TE gap above band 1 of a hexagonal photonic crystal of round holes, with plane group p6mm

Light in the plane of an infinite crystal obeys −∇·(∇H/ε) = (2πν)² H, for the field perpendicular to the plane, where ν is 1 over the vacuum wavelength. The cell is spanned by two unit vectors 120° apart. With centres in fractional coordinates, ε = 2 in a disc of radius 0.39 centred at (0, 0); and ε = 12 elsewhere. Bound max ν₁(k) and min ν₂(k) over the Brillouin zone.

Bounds, including that on |k|, are rounded outwards (lower ones down, upper ones up). So are the percentages that bound gap/midgap, which come from the printed bounds on ν.

Wave vectors are listed in the reciprocal basis, so exp(2πi G·r) is periodic for integers G = (h, j), and |G|² = (4/3)[h² + hj + j²]. The discs fill f = π×0.39²/(√3/2) ≈ 0.55176 of the cell. So 1/ε has mean 0.3132 and Fourier coefficients (5/12) × f F S, where F = 2J₁(x)/x at x = 2π|G| × radius, and S is the mean of exp(−2πi G·r) over the centres. These are the first few, with each entry calculated from unrounded values:

G | G² | x | F | S | coefficient
(1, 0) | 4/3 | 2.83 | 0.283 | 1 | 0.0650
(1, 1) | 4 | 4.90 | −0.128 | 1 | −0.0295
(2, 0) | 16/3 | 5.66 | −0.116 | 1 | −0.0267
(2, 1) | 28/3 | 7.49 | 0.035 | 1 | 0.0081
(3, 0) | 12 | 8.49 | 0.064 | 1 | 0.0148
(2, 2) | 16 | 9.80 | 0.019 | 1 | 0.0043
(3, 1) | 52/3 | 10.20 | −0.001 | 1 | −0.0003

Write [g] for a function's matrix in the kept plane waves. Ritz's method, with [1/ε], gives upper bounds. By Cauchy–Schwarz, multiplication by a positive g is at least the operator that is [1/g]⁻¹ on those waves and 0 on the rest. Apply that to g = 1/ε − 1/c, with a constant c > 12. The omitted waves then decouple and see ε = c. So replacing [1/ε] by 1/c + [1/g]⁻¹ gives lower bounds, so long as each omitted wave has |k + G|² ≥ cν².

For example, at k = (1/2, 0) keep the two waves with |k + G|² = 1/3, the next having 1. The better standing wave puts 0.5518 − 0.1559 of its squared gradient in the discs, so ν₁² ≤ (1/3)×(0.3959/2 + 0.6041/12), or ν₁ ≤ 0.288. For ν = 0.19, c ≈ 27.70, and the replacement's smaller eigenvalue is 1/c + 1/(0.3959×2.1556 + 0.6041×21.172) ≈ 0.1094, at least ν²/|k|² ≈ 0.1083. So ν₁ ≥ 0.19 there.

Symmetry and time reversal leave 1/12 of the zone, a triangle with corners Γ = (0, 0), M = (1/2, 0) and K = (1/3, 1/3). There |k| ≤ 0.667, so c = (least omitted |G| − 0.667)²/0.47², rounded down, serves up to ν = 0.47. The usual inverse rule, [ε]⁻¹, is the limit c → ∞, which has no such guarantee. Where a coarse search puts the edges:

waves | next G² | c | ν₁ at K | ν₂ at M | ν₂ by the inverse rule | time
19 | 28/3 | 25.8 | [0.227, 0.269] | [0.304, 0.347] | 0.3150 | 5 ms
61 | 76/3 | 86.3 | [0.232, 0.244] | [0.315, 0.335] | 0.3171 | 9 ms
199 | 76 | 293 | [0.2331, 0.2390] | [0.3190, 0.3285] | 0.3192 | 66 ms
595 | 676/3 | 931 | [0.2333, 0.2366] | [0.3202, 0.3256] | 0.3203 | 0.8 s

With 595 waves, the symmetry points and corners have:

k | vacuum ν² | ν₁ | ν₂
Γ | 0, 4/3 (×6) | [0.000, 0.001] | [0.444, 0.455]
M | 1/3 (×2) | [0.209, 0.213] | [0.320, 0.326]
K | 4/9 (×3) | [0.233, 0.237] | [0.345, 0.352]

The quadratic form is convex in k. So on a triangle, the top Ritz value in the centre's lowest state is greatest at a corner, and bounds ν₁ from above. Five triangles give ν₁ ≤ 0.2701:

corners | its ν there
Γ, (1/4, 0), (1/6, 1/6) | 0.0717, 0.1328, 0.1554
(1/6, 1/6), (1/3, 1/12), (1/4, 1/4) | 0.1528, 0.1912, 0.2141
(1/4, 0), M, (1/6, 1/6) | 0.1367, 0.2539, 0.1583
(1/4, 1/4), (1/3, 1/12), K | 0.2111, 0.2043, 0.2662
(1/3, 1/12), M, K | 0.2062, 0.2283, 0.2701

For ν₂, take the lower-bound form, replace it by its tangent in k at the centre, and add a large penalty, of rank one, on its own lowest state there. The least eigenvalue is then at most ν₂², and concave in k, so it's least at a corner. Five triangles give ν₂ ≥ 0.2973:

corners | its ν there
Γ, (1/4, 0), (1/6, 1/6) | 0.4405, 0.3958, 0.3958
(1/6, 1/6), M, K | 0.3812, 0.2973, 0.3086
(1/4, 0), (1/3, 1/12), (1/6, 1/6) | 0.3971, 0.3452, 0.4020
(1/4, 0), (3/8, 0), (1/3, 1/12) | 0.3957, 0.3472, 0.3479
(3/8, 0), M, (1/3, 1/12) | 0.3466, 0.3063, 0.3474

Now bisect the worst cell repeatedly, each half keeping its parent's bound if that is better.

triangles | max ν₁ ≤ | min ν₂ ≥ | gap/midgap ≥ | time
1 + 1 | 0.3021 | 0.2641 | not proved | 0.3 s
5 + 5 | 0.2701 | 0.2973 | 9.5% | 1.9 s
20 + 20 | 0.2372 | 0.3196 | 29.5% | 7.9 s
80 + 80 | 0.2366 | 0.3202 | 30.0% | 34 s

So 0.2366 < ν < 0.3202 has no TE mode. Conversely ν₁ ≥ 0.2333 at K and ν₂ ≤ 0.3256 at M, which encloses both edges and limits the ratio to 33.1%. Before rounding, the cutoff's uncertainty in those two levels makes up nearly all of the enclosures' combined width. Those two Ritz states hold 88% and 31% of their electric energy where ε = 12.

TM modes fill this gap: band 2 runs from below 0.23 at K to above 0.354 at Γ.

With 301 waves and other sizes:

radius | max ν₁ | min ν₂
0.33 | [0.211, 0.215] | [0.270, 0.278]
0.37 | [0.224, 0.229] | [0.302, 0.311]
0.41 | [0.244, 0.251] | [0.336, 0.344]
0.45 | [0.280, 0.292] | [0.365, 0.371]

Raising ε anywhere lowers every frequency, so 0.251 < ν < 0.302 stays free of TE modes even if each radius errs independently by up to 0.02.